Rydberg blockade on a 28-site patch of the honeycomb lattice, at detuning Δ = 0.5

28 atoms sit on a triangular grid of spacing 1 (dots are empty):
 .   .   .   1   .   .   .
   .   2   3   .   4   .
 .   5   .   6   7   .   .
   .   8   9   .  10  11
12  13   .  14  15   .  16
   .  17  18   .  19  20
21  22   .  23  24   .  25
   .  26  27   .  28   .
A radius of 1.9 blockades 90 pairs. No such pair may be doubly excited. In units of half the Rabi frequency, H = −Σ σˣᵢ − Δk on the allowed configurations, where k counts excited atoms and Δ = 0.5. Bound the lowest energy E₀.

Bounds, including those on Hψ/ψ, ⟨k⟩ and the cliques' levels, are rounded outwards (lower ones down, upper ones up). Widths come from the printed bounds.

Keeping the blockade only inside the cliques {1,4}, {2,3,5}, {6,8,9,14}, {7,10,11,15}, {12,13}, {16,19,20,25}, {17,21,22,26}, {18,23,24,27}, {28} enlarges the space, which can only lower the energy. Each clique is then a superatom whose drive grows as √size, with lowest level −(0.5 + √(0.25 + 4×4))/2 > −2.266, −(0.5 + √(0.25 + 4×3))/2 = −2, −(0.5 + √(0.25 + 4×2))/2 > −1.687 and −(0.5 + √(0.25 + 4×1))/2 > −1.281, so E₀ ≥ −5×2.266 − 2 − 2×1.687 − 1.281 = −17.985.

Off-diagonal elements are ≤ 0, so E₀ ≥ min Hψ/ψ for any ψ > 0 (Barta). The N(k) configurations with k excitations leave at most F(k) atoms free to be excited. Take ψ = 0.61ᵏ. Then Hψ/ψ (last column) is lowest for an excited set that leaves the most free:
k | N | such a set | its free atoms | F | −k/0.61 − 0.5k − 0.61F ≥
0 | 1 | {} | {1…28} | 28 | −17.08
1 | 28 | {1} | {5,7…28} | 23 | −16.17
2 | 288 | {1,5} | {7,10,11,12,14…28} | 19 | −15.87
3 | 1391 | {1,5,12} | {7,10,11,14,15,16,18,19,20,22…28} | 16 | −16.18
4 | 3360 | {1,5,7,12} | {14,16,18,19,20,22…28} | 12 | −15.88
5 | 4059 | {1,5,7,12,14} | {16,20,22,24…28} | 8 | −15.58
6 | 2337 | {1,5,7,12,14,16} | {22,24,26,27,28} | 5 | −15.89
7 | 576 | {1,5,7,12,14,16,28} | {22,26,27} | 3 | −16.81
8 | 45 | {1,5,7,12,14,16,22,24} | {} | 0 | −17.12
So this ψ gives E₀ ≥ −17.12. From above, ψ = 0.55ᵏ weights the rows by N×0.3025ᵏ ≈ 1, 8.47, 26.4, 38.5, 28.1, 10.3, 1.79, 0.134, 0.00316. The unrounded weights give ⟨k⟩ ≥ 3.072, so E₀ ≤ −(0.5 + 2/0.55)⟨k⟩ ≤ −12.70.

Now let ψ be any function of k. Barta gives E₀ ≥ −15.92 if every ratio r(k) = ψ(k+1)/ψ(k) has F(k)r(k) ≤ 15.92 − 0.5k − k/r(k−1). Rounding each down:
  r(0) = 15.92/28 → 0.568
  r(1) = (15.92 − 0.5 − 1/0.568)/23 → 0.593
  r(2) = (15.92 − 1 − 2/0.593)/19 → 0.607
  r(3) = (15.92 − 1.5 − 3/0.607)/16 → 0.592
  r(4) = (15.92 − 2 − 4/0.592)/12 → 0.596
  r(5) = (15.92 − 2.5 − 5/0.596)/8 → 0.628
  r(6) = (15.92 − 3 − 6/0.628)/5 → 0.673
  r(7) = (15.92 − 3.5 − 7/0.673)/3 → 0.672
and finally 15.92 − 4 − 8/0.672 ≈ 0.015 ≥ 0. This is a tridiagonal eigenproblem with squared off-diagonals (k+1)F(k) = 28, 46, 57, 64, 60, 48, 35, 24. Rayleigh's upper bound replaces F(k) by its mean (k+1)N(k+1)/N(k), giving 28, 2²×288/28 ≈ 41.1, 3²×1391/288 ≈ 43.5, 4²×3360/1391 ≈ 38.6, 5²×4059/3360 ≈ 30.2, 6²×2337/4059 ≈ 20.7, 7²×576/2337 ≈ 12.1, 8²×45/576 ≈ 5.00.

Or each excited atom brings its own factor:
atoms | neighbours | factor | true occupation ≈
1, 21, 25 | 1: {2,3,4,6} | 0.64 | 0.17
4, 12, 28 | 4: {1,6,7,10} | 0.81 | 0.27
2, 16, 26 | 2: {1,3,5,6,8} | 0.64 | 0.15
5, 11, 27 | 5: {2,3,8,9,13} | 0.71 | 0.18
3, 20, 22 | 3: {1,2,5,6,7,9} | 0.61 | 0.10
7, 13, 24 | 7: {3,4,6,9,10,11,15} | 0.54 | 0.11
8, 10, 23 | 8: {2,5,6,9,12,13,14,17} | 0.48 | 0.04
6, 17, 19 | 6: {1,2,3,4,7,8,9,10,14} | 0.36 | 0.02
9, 15, 18 | 9: {3,5,6,7,8,13,14,15,18} | 0.54 | 0.06
14 | 14: {6,8,9,10,15,17,18,19,23} | 0.66 | 0.22
Of the 12,085 configurations, none is worse than the first of these three:
  none excited, all free: −6×0.64 − 3×0.61 − 3×0.81 − 3×0.71 − 3×0.36 − 6×0.54 − 3×0.48 − 0.66 ≥ −16.650
  {1,5,7,12,14,16,22,24} excited, none free: −4 − 2/0.64 − 1/0.71 − 2/0.54 − 1/0.81 − 1/0.66 − 1/0.61 ≥ −16.627
  {3,4,11,13,14,21,24,25} excited, none free: −4 − 1/0.61 − 1/0.81 − 1/0.71 − 2/0.54 − 1/0.66 − 2/0.64 ≥ −16.627
So E₀ ≥ −16.650, against −17.12 with one factor.

Barta's and Rayleigh's bounds, each optimized separately, with parameters counted after symmetry and widths relative to the 9.2033 that driving provably gains below −4:
  ψ(k), from the two tridiagonal eigenvalues (8 parameters): [−15.9121, −12.7666], 34%
  a factor per excited atom (10 parameters): [−16.6133, −13.0658], 39%
  × a function of k (17 parameters, 0.2 s): [−15.2097, −13.0929], 23%
  × a factor per free atom (27 parameters, 0.4 s): [−13.7402, −13.1882], 6.0%
  × pair factors at distance 2 in the blockade graph (69 parameters, 4 s): [−13.4801, −13.1942], 3.1%
  eigenvector (all 12,085 configurations): [−13.2034, −13.2033]

Eigenvectors also give E₀ ≥ −12.3608 at Δ = 0.25 and −14.1422 at 0.75. By concavity in Δ, the ground state's ⟨k⟩ lies between 4(13.2033 − 12.3608) = 3.37 and 4(14.1422 − 13.2033) = 3.7556.